Heat-bath dynamics of the paths of a 3-state Markov chain

A doubly infinite sequence of the letters a, b, c is a stationary Markov chain, whose transition matrix is [[4,1,1], [5,0,1], [3,1,2]]/6. At rate 1 each site is redrawn given all the others. Bound the generator's gap Δ in equilibrium.

All bounds are rounded outwards (lower ones down, upper ones up). The percentage width comes from the printed bounds, as does the percentage after “at least”, which is rounded down.

Minus the generator is H = Σhᵢ, with projectors hᵢ = 1 − (conditional average over site i). In each context, with a dot for that site, the odds of a:b:c are
16:5:3 in a·a
4:0:1 in a·b
4:1:2 in a·c
20:0:3 in b·a
5:0:1 in b·b
5:0:2 in b·c
12:5:6 in c·a
3:0:2 in c·b
3:1:4 in c·c
The moves connect all fillings of 2 or more sites, so only constants are invariant.

Path coupling gives Δ ≥ κ if a one-site difference between two copies always heals faster, by κ, than it spreads. The same update rule extends to forbidden configurations, so the copies may pass through those. The difference heals at rate 1, and spreads at the total variation by which it shifts a neighbour's law. When the site beyond is a, b, c, that is:
difference | left | right | worst total
a/b | 5/24, 5/138, 5/23 | 5/24, 1/30, 1/7 | 235/552
a/c | 9/56, 25/161, 11/46 | 10/69, 1/5, 3/14 | 73/161
b/c | 8/35, 5/42, 9/40 | 8/23, 7/30, 19/56 | 464/805
So κ = 1 − 464/805 = 341/805.

H² is H plus anticommutators, and only nearby ones can be negative. They obey {hᵢ,hⱼ} ≥ −c(hᵢ + hⱼ), with c the largest canonical correlation below 1 between the two sites, given the rest. The leading cases, one for each nonzero value:
context | joint weights | c²
a··a | [[64,20,12], [20,0,3], [12,5,6]] | 33327x² − 2185x + 27 = 0, x = 0.0490
a··b | [[16,0,4], [5,0,1], [3,0,2]] | 0.0343
a··c | [[16,4,8], [5,0,2], [3,1,4]] | 329280x² − 20699x + 288 = 0, x = 0.0421
b··a | [[80,25,15], [0,0,0], [12,5,6]] | 0.0214
b··b | [[20,0,5], [0,0,0], [3,0,2]] | 25²/(25·5·23·7) = 5/161
b··c | [[20,5,10], [0,0,0], [3,1,4]] | 0.0326
c··a | [[48,15,9], [20,0,3], [24,10,12]] | 778688x² − 61157x + 864 = 0, x = 0.0601
c··b | [[12,0,3], [5,0,1], [6,0,4]] | 0.0509
c··c | [[12,3,6], [5,0,2], [6,2,8]] | 22540x² − 1799x + 27 = 0, x = 0.0598
So c ≤ 0.246: H² ≥ (1 − 2c)H gives Δ ≥ 0.508.

The transfer matrix on a, b, c is [[4,1,1], [5,0,1], [3,1,2]]/6. From (6x + 1)(6x − 1)(x − 1) = 0 its top eigenvalue is 1, with left vector (23, 5, 7) and right (1, 1, 1). So P(aa) = 46/105, P(ab) = 23/210, P(ac) = 23/210, P(ba) = 5/42, P(bc) = 1/42, P(ca) = 1/10, P(cb) = 1/30, P(cc) = 1/15.

Upper bounds. A test function Σₓe^(ikx)uₓ gives Δ ≤ f/S, its Dirichlet form over its variance, per site. Below, [w] is 1 where the string w occurs and 0 elsewhere. For u = [b] at k = π, f sums probability × rate × |change|² over one direction of each move that contributes: a(b→a)a 23/252 × 2/3 × 1; a(b→a)c 23/1260 × 4/7 × 1; a(c→b)a 23/420 × 5/24 × 1; a(c→b)c 23/630 × 1/7 × 1; c(b→a)a 1/36 × 12/23 × 1; c(b→a)c 1/180 × 3/8 × 1; c(c→b)a 1/30 × 5/23 × 1; c(c→b)c 1/45 × 1/8 × 1. S is the Fourier sum of the covariances at all distances, and both come from unrounded values. The best few distinct bounds from each length of string, with k the best multiple of π/2 or π/3 for each u:
u | mean | covariance at distance 0, 1, … | k | S | f | Δ ≤
[b] | 1/7 | 6/49, −1/49, 1/294 | π | 6/35 | 0.1145 | 0.668
[c] | 1/5 | 4/25, 2/75, 1/225 | 0 | 28/125 | 0.15034 | 0.672
[a] − [b] | 18/35 | 656/1225, −202/3675, 164/11025 | π | 832/1225 | 0.5018 | 0.739
[a] − [c] | 16/35 | 794/1225, 317/3675, 397/22050 | 0 | 0.8626 | 0.6093 | 0.707
[ab] | 23/210 | 0.0975, −529/44100, 0.00322 | π | 0.1288 | 0.1125 | 0.874
[ba] | 5/42 | 185/1764, −25/1764, 25/10584 | π | 5/36 | 0.1133 | 0.816
[aba] | 23/252 | 0.0829, −529/63504, 23/5292 | π | 0.108 | 0.112 | 1.04
[baa] | 5/63 | 290/3969, −25/3969, −25/3969 | π | 40/567 | 0.0843 | 1.20
Optimizing u on 2, 3, 4, 5, 6 sites (5, 14, 38, 104, 284 parameters, 0.3 s) gives Δ ≤ 0.6645, 0.661190, 0.661184, 0.661184, 0.661184 at k = π.

Lower bounds. Let εₘ be the least nonzero level of m consecutive terms with the worst fixed boundary. Terms more than 1 apart commute, so their products are ≥ 0, and ‖h‖ ≤ 1. Squaring the block and adding its translates, as Knabe did, then gives Δ ≥ (mεₘ − 1)/(m − 1). Gosset and Mozgunov's weights j(m + 1 − j) on the terms give (35/32)(ε₅ − 1/7) at m = 5. A semidefinite program also finds a γ for which H² − γH splits into positive m-term pieces and positive distant products, so Δ ≥ γ.
m | largest matrix | εₘ ≥ | that boundary | Knabe | Gosset–Mozgunov | unknowns in the program | γ | seconds
2 | 8 | 0.7549 | c…a | 0.5098 | 0.5098 | 17 | 0.599 | 0.04
3 | 22 | 0.7138 | c…c | 0.5707 | 0.574 | 178 | 0.6590 | 0.08
4 | 60 | 0.6942 | c…c | 0.592 | 0.588 | 1470 | 0.661155 | 1
5 | 164 | 0.6865 | c…c | 0.608 | 0.594 | – | not run | 0.08

So 0.661155 ≤ Δ ≤ 0.661184, a width of 0.0044% of the upper bound. The level ε₅ exceeds Δ by at least 3.8%.